13 neutrons in the 0j15/2 shell with pairing and a quadrupole force: bounds on the lowest I = 11/2 level

13 neutrons occupy one j = 15/2 orbit, a finite basis of 16 states. In MeV,
H = −3 n₀ − 0.86 n₂ − 0.56 n₄ − 0.17 n₆ + 0.22 n₈ + 0.48 n₁₀ + 0.43 n₁₂ − 0.14 n₁₄,
where n_J counts the pairs of angular momentum J = 0, 2, …, 14. The pair energies are those of a quadrupole–quadrupole attraction, rounded, with a further 2 MeV of attraction for J = 0. Bound E, the lowest of the two levels with total spin I = 11/2.

After allowing for any numerical error, bounds are rounded outwards (lower ones down, upper ones up), and the certificate's collected terms down. Gaps and percentages come from the printed numbers.

⟨H⟩ depends only on the mean n_J ≥ 0, so minimizing it under any conditions that every state obeys bounds E from below. There are 13·12/2 = 78 pairs, so E ≥ 78·(−3) = −234. Written as a sum over pairs, I² fixes X = 6 n₂ + 20 n₄ + 42 n₆ + 72 n₈ + 110 n₁₀ + 156 n₁₂ + 210 n₁₄ at I(I + 1) + 13·11·j(j + 1) = 143/4 + 36465/4 = 9152. These sum rules give −109.36, at n₀ ≈ 34.42 and n₁₄ ≈ 43.58.

The square of the rank-k multipole operator (k = 2, …, 15) can't be negative. Recoupled into pairs, it is G_k = 13 + 2 Σ R_k(J) n_J ≥ 0, with R_k(J) = −16{15/2 15/2 J; 15/2 15/2 k} (a 6j symbol). The three holes form pairs too. In a channel of w = 2J + 1 states, reordering the operators counts h_J = n_J + w(1 − 2·13/16) ≥ 0 of them, so n₀ ≥ 5/8, n₂ ≥ 25/8, n₄ ≥ 45/8, n₆ ≥ 65/8, n₈ ≥ 85/8, n₁₀ ≥ 105/8, n₁₂ ≥ 125/8 and n₁₄ ≥ 145/8. With v particles unpaired (the seniority), the quasi-spin Casimir gives n₀ = (13 − v)(5 − v)/32. Only v = 3 occurs here, so n₀ = 5/8.

Of these 23 inequalities the minimum violates 14. Each step imposes the violated one that raises the bound most. Only the closest runners-up are named, and bounds come from the unrounded minima.
1. G₁₅ ≈ 13 − 2 n₀ − 1.3725 n₂ − 0.5635 n₄ − 0.1342 n₆ − 0.0175 n₈ − 0.0011 n₁₀ − 3×10⁻⁵ n₁₂ − 2×10⁻⁷ n₁₄ is −55.8 there. Imposing G₁₅ ≥ 0 gives E ≥ −23.35, at n₀ ≈ 3.94, n₆ ≈ 38.09 and n₁₄ ≈ 35.96. In its place, G₃ (which was −80) would give −34.86, n₀ ≤ 5/8 would give −37.76 and G₅ (which was −94) would give −45.20.
2. G₄ = 13 + (529074 n₀ + 297882 n₂ − 57214 n₄ − 233478 n₆ − 82278 n₈ + 179010 n₁₀ + 85722 n₁₂ − 248430 n₁₄)/264537 is −46.5 there. Imposing G₄ ≥ 0 gives E ≥ −9.26, at n₀ ≈ 5.12, n₆ ≈ 20.40, n₁₀ ≈ 27.27 and n₁₄ ≈ 25.22. In its place, n₁₂ ≥ 125/8 would give −15.33, n₁₀ ≥ 105/8 would give −16.57 and G₇ (which was −31) would give −18.61.
3. Imposing n₀ ≤ 5/8 gives E ≥ −4.40, at n₀ = 5/8, n₄ ≈ 19.96, n₆ ≈ 3.54, n₁₀ ≈ 27.10 and n₁₄ ≈ 26.78. In its place, n₂ ≥ 25/8 would give −5.67.
4. G₆ = 13 + (125970 n₀ + 21242 n₂ − 55590 n₄ + 4802 n₆ + 39882 n₈ − 36270 n₁₀ + 16354 n₁₂ − 38870 n₁₄)/62985 is −35.2 there. Imposing G₆ ≥ 0 gives E ≥ −0.83, at n₀ = 5/8, n₄ ≈ 20.48, n₈ ≈ 11.82, n₁₀ ≈ 0.884, n₁₂ ≈ 27.52 and n₁₄ ≈ 16.67. In its place, G₁₁ (which was −18) would give −2.62.
5. G₈ = 13 + (965770 n₀ − 215878 n₂ − 150190 n₄ + 305762 n₆ − 313158 n₈ + 293930 n₁₀ − 359086 n₁₂ − 72670 n₁₄)/482885 is −22.2 there. Imposing G₈ ≥ 0 gives E ≥ −0.51, at n₀ = 5/8, n₂ ≈ 5.66, n₄ ≈ 6.36, n₈ ≈ 21.93, n₁₀ ≈ 16.03, n₁₂ ≈ 1.95 and n₁₄ ≈ 25.45. In its place, n₁₀ ≥ 105/8 would give −0.57.
6. Imposing n₆ ≥ 65/8 gives E ≥ −0.45, at n₀ = 5/8, n₂ ≈ 3.97, n₄ ≈ 8.93, n₆ = 65/8, n₈ ≈ 9.45, n₁₀ ≈ 10.47, n₁₂ ≈ 16.19 and n₁₄ ≈ 20.24. In its place, n₁₂ ≥ 125/8 would give −0.45.
7. Imposing n₁₀ ≥ 105/8 gives E ≥ −0.39, at n₀ = 5/8, n₂ ≈ 4.97, n₄ ≈ 6.45, n₆ = 65/8, n₈ ≈ 11.23, n₁₀ = 105/8, n₁₂ ≈ 11.70 and n₁₄ ≈ 21.78. In its place, G₃ (which was −3.3) would give −0.40.
8. Imposing n₁₂ ≥ 125/8 gives E ≥ −0.24, at n₀ = 5/8, n₂ ≈ 5.28, n₄ ≈ 4.33, n₆ ≈ 14.70, n₈ ≈ 4.14, n₁₀ = 105/8, n₁₂ = 125/8 and n₁₄ ≈ 20.18. In its place, G₅ (which was −4.3) would give −0.33.
9. Imposing n₈ ≥ 85/8 gives E ≥ 1.78, at n₀ = 5/8, n₂ ≈ 5.476, n₄ ≈ 5.221, n₆ = 65/8, n₈ = 85/8, n₁₀ = 105/8, n₁₂ = 125/8 and n₁₄ ≈ 19.177. In its place, G₃ (which was −3.1) would give 1.14.
10. G₃ = 13 − (881790 n₀ + 642694 n₂ + 194470 n₄ − 236642 n₆ − 400722 n₈ − 164970 n₁₀ + 294294 n₁₂ + 248430 n₁₄)/440895 is −0.84 there. Imposing G₃ ≥ 0 gives E ≥ 2.00, at n₀ = 5/8, n₂ ≈ 4.65, n₄ ≈ 6.10, n₆ = 65/8, n₈ = 85/8, n₁₀ = 105/8, n₁₂ = 125/8 and n₁₄ ≈ 19.12. In its place, n₄ ≥ 45/8 would give 1.88.
Now all 23 hold, and G₁₅, G₄, G₆ and G₈ are no longer tight. For a certificate, subtract the conditions with rounded multipliers, collect terms, and give all 78 pairs the lowest coefficient:
H ≥ H − 1.9835 (5/8 − n₀) − 0.081145 h₆ − 0.61198 h₁₀ − 0.72578 h₁₂ − 0.30214 h₈ − 0.26233 G₃ − 0.0023795 (X − 9152)
≥ 40.3692 − 0.4919 n₀ − 0.4919 n₂ − 0.4919 n₄ − 0.4919 n₆ − 0.4919 n₈ − 0.4919 n₁₀ − 0.4919 n₁₂ − 0.4919 n₁₄
≥ 40.3692 − 78·0.4919 ≥ 2.00.
Leaving out one group at a time, the linear program falls to −0.54 without seniority, to 0.02 without the hole pairs and to 1.88 without the odd-rank G_k, and can spare the even-rank G_k.

Trial states in this sector bound E from above. The best I = 11/2 vector in 23 determinants (40 ms), with n_J ≈ 0.63, 3.91, 5.64, 8.86, 11.01, 13.25, 16.58, 18.13, gives E ≤ 3.48. (A state of greatest G₂ does as well, to two decimals.) The best vector's excess of 1.48 MeV over 2.00 comes from the certificate's terms (multiplier times value in the unrounded state), led by 0.72578·0.959 for h₁₂ (47%), 0.26233·2.00 for G₃ (35%), 0.30214·0.389 for h₈ (8%), 0.61198·0.125 for h₁₀ (5%) and 0.081145·0.731 for h₆ (4%). The other 1% is rounding.

For O of the form a†a†a† (T1) or a†a†a (T2), the three-body terms of O†O + OO† ≥ 0 cancel, which leaves 40 matrix conditions on the n_J, of size ≤ 8. Step 10 violates seven, above all T2 at rank 21/2. With all 40, a minimum (uncertified) has n_J ≈ 0.63, 4.32, 6.44, 8.15, 10.63, 13.13, 15.63, 19.09.
conditions | E ≥ | gap | time
sum rules | −109.36 | 3243% | <1 ms
linear program | 2.00 | 43% | 4 ms
+ T1 | 2.00 | 43% | 30 ms
+ T2 | 2.09 | 40% | 90 ms
Gaps to the upper bound are shares of the 3.48 MeV spread of the pair energies. So 2.09 ≤ E ≤ 3.48 MeV, with the lower bound from the T2 row, whose own certificate isn't printed.

Adding ⟨H⟩ ≤ 3.48 and extremizing each n_J encloses its mean in the true lowest state.
J | linear program | + T1, T2
0 | 0.62 to 0.63 | 0.62 to 0.63
2 | 3.12 to 4.96 | 3.12 to 4.67
4 | 5.62 to 7.75 | 5.62 to 7.59
6 | 8.12 to 10.53 | 8.12 to 10.31
8 | 10.62 to 12.52 | 10.62 to 12.47
10 | 13.12 to 14.77 | 13.12 to 14.75
12 | 15.62 to 17.00 | 15.62 to 16.94
14 | 18.12 to 19.12 | 18.12 to 19.09